Random pinning in a harmonic striped square lattice: the zero-point energy

Atoms of mass 1 (A) and 3 (B) on the infinite striped square lattice (rows of A sites alternate with rows of B sites) have one displacement x each. An A site (1/2 of all) has 2 AA bonds and 2 AB bonds, and a B site has 2 AB bonds and 2 BB bonds. A bond costs ½K(x_i − x_j)², with K = 1 (AA), 1 (AB) and 1 (BB), and each site has a tether ½x². Independently, with probability 1/4, each tether has its stiffness multiplied by 4.
Bound the quantum ground-state energy per atom, e, with ħ = 1.

Bounds and ranges, including those in percent, are rounded outwards (lower ends down, upper ends up). Gaps and other percentages come from the printed bounds.

Let ξ = 1 or 4 be the factor on a tether's stiffness, so that ξ_k = ⟨ξᵏ⟩ = 7/4, 19/4, 67/4, 259/4. With D the force-constant matrix in mass-weighted coordinates, e = ½ tr √D per atom. This is 0.862256 to 0.862257 if every ξ = 1, and 1.106558 to 1.106559 if every ξ = 4. It is jointly concave in the ξ's and, as a trace norm, jointly convex in their square roots. By Jensen's inequality, the uniform crystal with ξ = 7/4 gives e ≤ 0.9304, and that with ξ = 25/16 = ⟨√ξ⟩² gives e ≥ 0.9139. Raising one ξ lowers D^(−1/2), and with it the slope of e in any other, so e is also concave in the probability. Two pure domains thus give e ≥ 3/4 × 0.862256 + 1/4 × 1.106558 ≥ 0.9233.

At most μ₀ = 1 mode per atom can have ω > 0. The moments μ_k = tr Dᵏ per atom are sums over closed walks on the atoms. Staying has the weight (4 + ξ)/m on A and (4 + ξ)/m on B, and stepping along a bond −K/m. Using one tether j times brings a factor ξ_j:
μ₁ = 8/3 + (2/3)ξ₁ = 23/6
μ₂ = 32/3 + (40/9)ξ₁ + (5/9)ξ₂ = 253/12
μ₃ = 1376/27 + (88/3)ξ₁ + (56/9)ξ₂ + (14/27)ξ₃ = 7589/54
μ₄ = 21476/81 + (15680/81)ξ₁ + (4384/81)ξ₂ + (200/81)ξ₁² + (656/81)ξ₃ + (41/81)ξ₄ = 335981/324

Now 2e sums ω over the modes, and μ_k sums ω²ᵏ. By Hölder's inequality, e ≤ ½√(μ₀μ₁) ≤ 0.9790 and e ≥ ½√(μ₁³/μ₂) ≥ 0.8172. Polynomials that are nonnegative for ω ≥ 0 and have no odd power beyond ω, summed over the modes, do better:
(ω − 1.5)²(ω − 2.5)²(ω² + 8ω + 19.75) = ω⁶ − 20.75ω⁴ + 238.1875ω² − 480ω + 277.734375 ≥ 0, so 960e ≤ 277.734375μ₀ + 238.1875μ₁ − 20.75μ₂ + μ₃, or e ≤ 0.9311.
ω(ω − 2)²(ω − 3)²(31ω³ + 310ω² + 1111ω + 1500) = 31ω⁸ − 842ω⁶ + 8623ω⁴ − 50004ω² + 54000ω ≥ 0, so 108000e ≥ 50004μ₁ − 8623μ₂ + 842μ₃ − 31μ₄, or e ≥ 0.8895.

Such polynomials with n double roots need the moments up to μ_2n, and the best roots are Gauss nodes. The moments are exact, from an expansion in the fluctuations of ξ with the listed number of terms.
n | μ_2n/μ_(2n−1) | terms | e ≥ | e ≤ | gap/upper bound | seconds from n − 1 to n
2 | 7.38 | 44 | 0.898 | 0.930 | 3.4% | 0.003
3 | 8.14 | 140 | 0.9171 | 0.9250 | 0.85% | 0.003
4 | 8.53 | 420 | 0.92182 | 0.92416 | 0.25% | 0.005
5 | 8.75 | 1220 | 0.92318 | 0.92399 | 0.088% | 0.01
6 | 8.89 | 3464 | 0.923694 | 0.923940 | 0.027% | 0.03
8 | 9.06 | 26740 | 0.923893 | 0.923924 | 0.0034% | 0.3
10 | 9.17 | 199364 | 0.923918 | 0.923923 | 0.00054% | 2
In all, 0.923918 ≤ e ≤ 0.923923.

The random mixture lies 0.063% to 0.065% above two pure domains. At other probabilities, with n = 12:
probability | μ₁ | μ₂ | e ≥ | e ≤ | excess over domains
0.1 | 53/15 | 107/6 | 0.886977 | 0.886979 | 0.032% to 0.034%
0.5 | 13/3 | 26.5 | 0.985162 | 0.985163 | 0.076% to 0.077%
0.75 | 29/6 | 383/12 | 1.046028 | 1.046029 | 0.052% to 0.053%
0.9 | 77/15 | 211/6 | 1.082384 | 1.082385 | 0.023% to 0.024%